The magnetization curve of a spin-(½, ½, 3/2) Heisenberg strip with three sites, one triangle and six squares per cell

Each cell n ∈ ℤ has spins aₙ, bₙ and cₙ of lengths ½, ½ and 3/2 (ħ = 1), and

H = H₀ − h Sᶻ_total, with H₀ = Σₙ [2 (aₙ·bₙ + cₙ·aₙ₊₂) + aₙ·cₙ + aₙ·aₙ₊₁ + bₙ·cₙ + bₙ·cₙ₊₁ + cₙ·bₙ₊₁].

Bound M, the ground state's Sᶻ per cell, for h ≥ 0.

Bounds on energies, M and h are rounded outwards (lower ones down, upper ones up). Widths come from the printed bounds.

Let e(h) be the ground-state energy per cell. At h = 2.25, the translates of

K = 2 a₂·b₂ + a₂·c₂ + a₂·a₃ + 0.25 b₁·c₁ + 0.75 b₂·c₂ + b₁·c₂ + c₁·b₂ + 2 c₁·a₃ − 2.25 aᶻ₃ − 1.25 bᶻ₁ − bᶻ₂ − 1.5 cᶻ₁ − 0.75 cᶻ₂

add up to H. The lowest sectors of K begin at −6.800 for total Sᶻ = 0 (52 states), −7.700 for 1 (46), −7.718 for 2 (32) and −6.635 for 3 (17). So e(2.25) ≥ −7.718.

Below, L ≤ e comes in the same way from clusters of up to nine spins, with optimized weights. These are separate certificates, which are not printed, and L(2.25) = −6.833 improves on the bound from K. A matrix-product state with ⟨H₀⟩ ≤ ε and magnetization m (both rounded safely) gives e ≤ U = ε − hm, rounded up. Reversing all spins shows that M ≥ 0 for h > 0. A ground state at h is a trial state at h′, so (h′ − h)M ≤ U(h) − L(h′), and the best h′ on each side gives the last column. A cluster certificate proves M = 2.5 for h > 9.133.

h | ε | m | U | L | proved M
0 | −5.2051 | 0.4999 | −5.2051 | −5.498 | within ±0.73
0.75 | −5.2051 | 0.5 | −5.5801 | −5.846 | 0.10 to 0.84
1.5 | −5.06 | 0.6154 | −5.9831 | −6.297 | 0.32 to 1.00
2.25 | −4.7644 | 0.7726 | −6.5027 | −6.833 | 0.44 to 1.19
3 | −4.288 | 0.9535 | −7.1485 | −7.474 | 0.57 to 1.36
3.75 | −3.606 | 1.1552 | −7.938 | −8.273 | 0.73 to 1.55
4.5 | −2.7577 | 1.3611 | −8.8826 | −9.185 | 0.93 to 1.69
5.25 | −2.0196 | 1.5142 | −9.9691 | −10.273 | 1.13 to 1.83
6 | −1.0517 | 1.6859 | −11.1671 | −11.404 | 1.32 to 1.95
6.75 | 0.0775 | 1.8632 | −12.4991 | −12.705 | 1.48 to 2.12
7.5 | 1.2507 | 2.0279 | −13.9585 | −14.084 | 1.70 to 2.23
8.25 | 2.5662 | 2.1949 | −15.5417 | −15.67 | 1.94 to 2.34
9 | 4.3455 | 2.4004 | −17.2581 | −17.295 | 2.11 to 2.49
9.75 | 5.25 | 2.5 | −19.125 | −19.125 | 2.5

The trial states stay at m ≈ 1/2 (1/5 of saturation) from h = 0 to 0.75, but with U − L up to 0.2929 there, M is held only loosely. The trial state at h = 0.75 has, averaged over n, ⟨aᶻₙ⟩ = −0.246, ⟨bᶻₙ⟩ = −0.342, ⟨cᶻₙ⟩ = 1.088, ⟨aₙ·bₙ⟩ = 0.066, ⟨aₙ·cₙ⟩ = −0.656, ⟨aₙ·aₙ₊₁⟩ = 0.013, ⟨bₙ·cₙ⟩ = −0.653, ⟨bₙ·cₙ₊₁⟩ = −0.884, ⟨cₙ·bₙ₊₁⟩ = −0.873 and ⟨cₙ·aₙ₊₂⟩ = −1.143.

At h = 0.75, the rows 0 and 2.25 give (−5.498 + 5.5801)/0.75 ≤ M ≤ (−5.5801 + 6.833)/1.5. That interval depends on the cluster (a run of sites in the order a₁, b₁, c₁, a₂, …) as follows. The row b₁…a₃ beats the −7.718 of K on the same cluster, because K has simple weights in place of the optimal ones.

best of up to three clusters of each length, by the sum of both L | L(0) | L(2.25) | M(0.75) | width, as a part of saturation | time
b₁…a₃ | −6.55 | −7.701 | 0 to 1.42 | 57% | 0.2 s
c₁…c₃ | −5.642 | −7.162 | 0 to 1.06 | 42% | 0.9 s
c₁…a₄ | −5.503 | −7.057 | 0.10 to 0.99 | 36% | 1 s
first table (up to 9 spins) | −5.498 | −6.833 | 0.10 to 0.84 | 30% | 4 s

The rounded table can't prove an exactly flat plateau, but it limits how wide one can be. A state of magnetization M has ⟨H₀⟩ ≥ L + hM for every row of the first table. To be a ground state it must lie at or below every trial energy, which is possible only between the fields listed here for chosen values of M.

M | ⟨H₀⟩ ≥ | lowest h | highest h
1/2 | −5.471 | 0 | (−4.7644 + 5.471)/(0.7726 − 0.5) ≤ 2.60
3/2 | −2.398 | (−2.398 + 3.606)/(1.5 − 1.1552) ≥ 3.50 | (0.0775 + 2.398)/(1.8632 − 1.5) ≤ 6.82